Entropy of the five-colouring problem on the stacked honeycomb lattice

The infinite stacked honeycomb lattice has sites A and B in each cell (x,y,z). The bonds are A–A(0,0,1), A–B, A–B(−1,0,0), A–B(0,−1,0), B–B(0,0,1) and their translates, where a bare letter means cell 0. Each site has one of the colours a, b, c, d, e, and δᵢⱼ is 1 for equal colours and 0 otherwise. The Boltzmann weight has a factor (1 − δᵢⱼ) for each bond. Z sums these weights on a box of N sites with free boundaries. Bound p = lim (ln Z)/N, the entropy per site.

Bounds are rounded outwards (lower ones down, upper ones up). Gaps and percentages come from the printed numbers.

Label sublattices by z mod 2, and give the states a, b, c, d, e independent probabilities (0, 0, 1/2, 0, 1/2) on A₀ and B₁; (1/3, 1/3, 0, 1/3, 0) on A₁ and B₀, which breaks no exclusion. No state has an entropy above p, so p ≥ 0.8958.

Order the sites by z, then y, then x, then letter, and write the weight as a product of one factor W per site, which depends on that site and on a few earlier ones, its shield. Summing over the last site turns its W into a number R(shield), and so on backwards, so each site multiplies Z by between min R and max R. Moving a positive factor from some sites in one W to their translates in another leaves p unchanged, and can make R more even. Each site is numbered 0, and its shield 1, 2, … is the first k of its list, but always includes those before the semicolon, with which it interacts.
A: B(−1,0,0), B(0,−1,0), A(0,0,−1); B(0,0,−1), B(1,−1,0), A(0,1,−1), A(1,0,−1), A(1,−1,0), B(−1,1,−1)
B: A, B(0,0,−1); B(1,−1,0), A(0,1,−1), A(1,0,−1), B(0,1,−1), B(1,0,−1), B(−1,1,−1), B(−1,0,0)
Shield states are listed up to permuting the colours. States that break an exclusion within the shield cannot occur, and are left out.

With nothing moved, only the sites that interact with site 0 matter.
A: W = (1 − δ₀₁)(1 − δ₀₂)(1 − δ₀₃), so R(aaa) = 4, R(aab) = R(aba) = R(abb) = 3, R(abc) = 2.
B: W = (1 − δ₀₁)(1 − δ₀₂), so R(aa) = 4, R(ab) = 3.
Hence 2 × 3 ≤ e^(2p) ≤ 4 × 4, and 0.895 ≤ p ≤ 1.387.

At k = 3, move factors from 1,2 of A to 0,3 of B.
A: W = (1 − δ₀₁)(1 − δ₀₂)(1 − δ₀₃) · (3/4)^δ₁₂, so R(aaa) = R(aba) = R(abb) = 4×3/4 = 3, R(aab) = 3×3/4 = 9/4, R(abc) = 2.
B: W = (1 − δ₀₁)(1 − δ₀₂) · (4/3)^δ₀₃, so R(aaa) = 4, R(aab) = 4/3 + 3 = 13/3, R(aba) = R(abb) = 3, R(abc) = 4/3 + 2 = 10/3.
Hence 2 × 3 ≤ e^(2p) ≤ 3 × 13/3, and 0.895 ≤ p ≤ 1.283.

At k = 4, move factors from 1,2 of A to 0,3 of B and 1,2 of B to 0,4 of A.
A: With the exclusion already obeyed on 3–4, W = (1 − δ₀₁)(1 − δ₀₂)(1 − δ₀₃) · (3/4)^(−δ₀₄ + δ₁₂), so R(aaab) = 13/4, R(aaba) = 9/4, R(aabc) = 5/2, R(abab) = R(abba) = 3, R(abac) = R(abbc) = 4/3 + 2 = 10/3, R(abca) = R(abcb) = 2, R(abcd) = 7/3.
B: With the exclusion already obeyed on 2–4, W = (1 − δ₀₁)(1 − δ₀₂) · (4/3)^(δ₀₃ − δ₁₂), so R(aabb) = R(aabc) = 1 + 3×3/4 = 13/4, R(abca) = R(abcc) = R(abcd) = 4/3 + 2 = 10/3, and otherwise R = 3.
Hence 2 × 3 ≤ e^(2p) ≤ 10/3 × 10/3, and 0.895 ≤ p ≤ 1.204.

Next, arbitrary moved factors are optimized for each side separately, the lower one by a local search. The upper bound is then the Markov entropy decomposition, which replaces the entropy per site by that of a site given its shield. Gaps are relative to Δ ≈ 1.08, the midpoint of the best bounds.
k | shield states | p ≥ | p ≤ | gap/Δ | time
2 | 7 | 0.895 | 1.387 | 46% | 0.07 s
3 | 10 | 0.895 | 1.283 | 36% | 0.07 s
4 | 20 | 0.895 | 1.195 | 28% | 0.09 s
5 | 64 | 0.895 | 1.131 | 22% | 0.1 s
6 | 199 | 0.948 | 1.131 | 17% | 0.1 s
7 | 694 | 1.005 | 1.127 | 11% | 0.3 s
8 | 2,280 | 1.032 | 1.127 | 8.8% | 1 s
9 | 8,824 | 1.036 | 1.120 | 7.8% | 4 s

Adding A(1,0,−1) for A and B(1,0,−1) for B at k = 7 divides the gap by 1.5, while adding B(−1,1,−1) for A and B(−1,0,0) for B at k = 9 removes 12% of it. The table's lower bounds first beat the product state's at k = 6. The Bethe approximation, 1.0516, is not excluded by the bounds. At k = 6, the upper bound is 1.387 with nothing moved, no better with one-site factors, 1.150 with pairs and 1.131 with triples, as with all factors.